Ground-state bootstrap of three planar rotors with nematic coupling

The angles φⱼ have period 2π, and nⱼ = −i ∂/∂φⱼ has no cut-off. H = n₁² + n₂² + n₃² + V, with
  V = −2 cos 2φ₁ − 2 cos 2φ₂ + 2 cos 2φ₃ − 6 cos(2φ₁ − 2φ₃) − 6 cos(2φ₁ − 2φ₂) − 6 cos(2φ₂ − 2φ₃).
Bound the ground energy E₀ on both sides.

Bounds are rounded outwards (lower ones down, upper ones up). Gaps and growth factors come from the printed numbers.

The ground state is invariant under φ₃ → φ₃ + π, φ₂ → φ₂ + π, φ₁ → φ₁ + π, (φ₁, φ₂, φ₃) → (−φ₁, −φ₂, −φ₃) and (φ₁, φ₂) → (φ₂, φ₁). For an angle θ, write i[H, θ] = 2κm with [θ, m] = i, and V′ = i[m, V]. The stationarity of m sin tθ is the recursion 2κt⟨m cos tθ m⟩ = ⟨V′ sin tθ⟩ − ½κt³⟨cos tθ⟩. For instance, at t = 1:
  θ = 2φ₁: κ = 4, m = 0.5n₁, V′ = 2 sin 2φ₁ + 6 sin(2φ₁ − 2φ₃) + 6 sin(2φ₁ − 2φ₂)
    ⟨m cos θ m⟩ = 0.125 − 0.25⟨cos 2φ₁⟩ + 0.375⟨cos 2φ₂⟩ + 0.375⟨cos 2φ₃⟩ − 0.125⟨cos 4φ₁⟩ − 0.375⟨cos(4φ₁ − 2φ₃)⟩ − 0.375⟨cos(4φ₁ − 2φ₂)⟩
  θ = 2φ₁ − 2φ₃: κ = 8, m = 0.25n₁ − 0.25n₃, V′ = sin 2φ₁ + sin 2φ₃ + 6 sin(2φ₁ − 2φ₃) + 3 sin(2φ₁ − 2φ₂) + 3 sin(2φ₂ − 2φ₃)
    ⟨m cos θ m⟩ = (6 − ⟨cos 2φ₁⟩ + ⟨cos 2φ₃⟩ − 8⟨cos(2φ₁ − 2φ₃)⟩ + 3⟨cos(2φ₁ − 2φ₂)⟩ + 3⟨cos(2φ₂ − 2φ₃)⟩ − ⟨cos(4φ₁ − 2φ₃)⟩ + ⟨cos(2φ₁ − 4φ₃)⟩ − 6⟨cos(4φ₁ − 4φ₃)⟩ − 3⟨cos(4φ₁ − 2φ₂ − 2φ₃)⟩ − 3⟨cos(2φ₁ + 2φ₂ − 4φ₃)⟩)/32

For a real periodic F, H is the local energy ε = (H exp F)/exp F plus a positive form in the operators ∂ⱼ − ∂ⱼF. Take
  F = 0.3 cos 2φ₁ + 0.3 cos 2φ₂ + 0.4 cos(2φ₁ − 2φ₃) + 0.4 cos(2φ₁ − 2φ₂) + 0.4 cos(2φ₂ − 2φ₃)
  ∂₁F = −0.6 sin 2φ₁ − 0.8 sin(2φ₁ − 2φ₃) − 0.8 sin(2φ₁ − 2φ₂)
  ∂₂F = −0.6 sin 2φ₂ + 0.8 sin(2φ₁ − 2φ₂) − 0.8 sin(2φ₂ − 2φ₃)
  ∂₃F = 0.8 sin(2φ₁ − 2φ₃) + 0.8 sin(2φ₂ − 2φ₃)
  ε = −2.28 − 1.28 cos 2φ₁ − 1.28 cos 2φ₂ + 1.04 cos 2φ₃ + 0.18 cos 4φ₁ − 3.44 cos(2φ₁ − 2φ₃) − 3.44 cos(2φ₁ − 2φ₂) + 0.18 cos 4φ₂ − 3.44 cos(2φ₂ − 2φ₃) + 0.48 cos(4φ₁ − 2φ₃) + 0.48 cos(4φ₁ − 2φ₂) + 0.48 cos(2φ₁ − 4φ₂) + 0.48 cos(4φ₂ − 2φ₃) + 0.64 cos(4φ₁ − 4φ₃) + 0.64 cos(4φ₁ − 2φ₂ − 2φ₃) + 0.64 cos(4φ₁ − 4φ₂) + 0.64 cos(2φ₁ + 2φ₂ − 4φ₃) + 0.64 cos(2φ₁ − 4φ₂ + 2φ₃) + 0.64 cos(4φ₂ − 4φ₃)
A sum of squares proves ε ≥ −9.8, so E₀ ≥ −9.8.

At level L, an operator O combines products of up to L of V's exponentials, and of up to L − 1 with one nⱼ. Every state has ⟨O†O⟩ ≥ 0, and the ground state is stationary and has ⟨O†[H, O]⟩ ≥ 0 too. The least and greatest ⟨H⟩ that they allow bound E₀, by exactly checked semidefinite duals. The gap is from the lower bound to the best trial energy, relative to the energy gained from V, −E₀ ≈ 8.04.

L | operators | lower, from ⟨O†O⟩ alone | lower | upper | gap | seconds
1 | 16 | −9.58 | −9.20 | none | 0.14 | 0.2
2 | 94 | −8.22 | −8.078 | −4.65 | 0.0044 | 6

Trial states give E₀ ≤ −6.57 (a product state) and E₀ ≤ −8.043 (all |nⱼ| ≤ 13). With constraints left out at level 2:

restriction | lower | distance from the best trial energy grows by
no exponential multiplies an nⱼ | −8.40 | ×10
⟨O†[H, O]⟩ ≥ 0 only at level 1, stationarity kept | −8.21 | ×4.8
no new operator uses 2φ₁ or 2φ₂ | −8.143 | ×2.9
no new operator uses 2φ₁ − 2φ₃ or 2φ₂ − 2φ₃ | −8.27 | ×6.5
no new operator uses 2φ₁ − 2φ₂ | −8.133 | ×2.6

The constraints bound other means too. The last two columns are uncertified.

mean of | certified at level 2, with ⟨H⟩ ≤ the trial energy | an optimum of ⟨O†O⟩ ≥ 0 at level 1 | product state
cos(2φ₁ − 2φ₂) | [0.661, 0.685] | 0.68 | 0.62
cos(2φ₁ − 2φ₃) | [0.631, 0.662] | 0.66 | 0.58
cos 2φ₁ | [0.541, 0.630] | 0.59 | 0.79
n₁² | [1.76, 1.94] | 1.41 | 2.06
n₁n₂ | [−0.72, −0.61] | −0.52 | 0 within 10⁻⁴
n₃² | [1.35, 1.58] | 1.06 | 1.59

The harmonic approximation min V + ½Σω, with min V ≈ −20 and ω ≈ 1.91, 11.85, 12.65, gives −6.795, which is provably too high.